Temple and Schur bounds for Fe₃Mn as a centred triangle

Site 1 is Mn²⁺ (s = 5/2); sites 2, 3, 4 are Fe³⁺ (s = 5/2). H = Σ J Sᵢ·Sⱼ over 6 bonds (model values, cm⁻¹):
J = 35 on 2–4
J = 30 on 2–3, 3–4
J = 11 on 1–4
J = 10 on 1–2, 1–3
Bound E(S), the lowest energy of total spin S, and find the ground state's spin.

Bounds are rounded outwards (lower ones down, upper ones up), and the squared elements w and the terms of Schur's sum are rounded up. Errors and differences come from the printed numbers.

With S(…) summing spins, H is H₀ = 35 S₂·S₄ + 30 S(2,4)·S₃ + 10 S₁·S(2,3,4) plus V = S₁·S₄. If S(2,4) and S(2,3,4) have spins a and b, H₀ has Kambe's levels ε = 2.5 a(a+1) + 10 b(b+1) + 5 S(S+1) − 481.25. Also S₁·S₄ ≥ −(5/2)×(5/2 + 1) = −8.75.

By Weyl, a sector's nth level is at least its nth ε − 8.75; ρ is this bound for n = 2. Its first Kambe state has ⟨H⟩ = η ≥ E, where each bond of V adds J × projection factors × the dot product of the groups it joins. V's squared elements w to other states follow from 6j symbols, and only nonzero ones are listed. Temple gives E ≥ η − Σw/(ρ − η) if η < ρ. The Schur complement gives E ≥ L if L < ρ and Σ w/(ε − 8.75 − L) ≤ η − L.

S = 1, 15 multiplets: (a, b) = (1, 3/2) at ε = −428.75, (2, 3/2) at −418.75, (3, 3/2) at −403.75, (4, 3/2) at −383.75, …
  η = −428.75 + 1×(−1/5)×(−21/4) = −427.7, and ρ = −427.5.
  To (2, 3/2) at −418.75: w = 2058/125 = 16.464
  To (0, 5/2) at −383.75: w < 2.723
  To (1, 5/2) at −378.75: w < 0.3267
  To (2, 5/2) at −368.75: w < 1.394
  Temple: E ≥ −427.7 − 20.9077/0.2 ≥ −532.24, worse than Weyl's −437.5.
  Schur: L = −431.72 works, as 16.464/4.22 + 2.723/39.22 + 0.3267/44.22 + 1.394/54.22 ≤ 3.902 + 0.07 + 0.008 + 0.026 = 4.006 ≤ 4.02.

S = 2, 21 multiplets: (a, b) = (2, 1/2) at ε = −428.75, (3, 1/2) at −413.75, (1, 3/2) at −408.75, (2, 3/2) at −398.75, …
  η = −428.75 + 1×(−2/3)×(−7/4) = −5131/12, between −427.584 and −427.583, and ρ = −422.5.
  To (3, 1/2) at −413.75: w = 147/16 = 9.1875
  To (1, 3/2) at −408.75: w < 7.467
  To (2, 3/2) at −398.75: w < 2.723
  To (3, 3/2) at −383.75: w = 21/5 = 4.2
  Temple: E ≥ −427.584 − 23.5775/5.083 ≥ −432.23.
  Schur: L = −429.71 works, as 9.1875/7.21 + 7.467/12.21 + 2.723/22.21 + 4.2/37.21 ≤ 1.275 + 0.612 + 0.123 + 0.113 = 2.123 ≤ 2.126.

Diagonalization certifies −429.46908 ≤ E(1) ≤ −429.46907. Errors from that upper end, relative to η − E ≈ −427.7 + 429.46907 = 1.76907, with Schur and Ritz keeping the lowest Kambe states exactly:
  Weyl: ≥ −437.5 (454%)
  Temple: ≥ −532.24 (5809%)
  1 state: ≥ −431.72 (127%), ≤ −427.7 (100%)
  2 states: ≥ −429.511 (2.4%), ≤ −429.31 (9.0%)
  3 states: ≥ −429.481 (0.67%), ≤ −429.386 (4.7%)
  5 states: ≥ −429.4761 (0.40%), ≤ −429.437 (1.8%)
  9 states: ≥ −429.46908 (<0.01%), ≤ −429.46903 (<0.01%)

For other spins Weyl gives E(3) ≥ −407.5 from (2, 1/2), E(0) ≥ −402.5 from (0, 5/2), E(4) ≥ −347.5 from (1, 3/2), and no less for the rest. That leaves S = 1 and 2 open. With every sector diagonalized, E(1) ≤ −429.46907 and any other spin has E ≥ −428.892, so 1 is lowest, by at least 0.57707 cm⁻¹.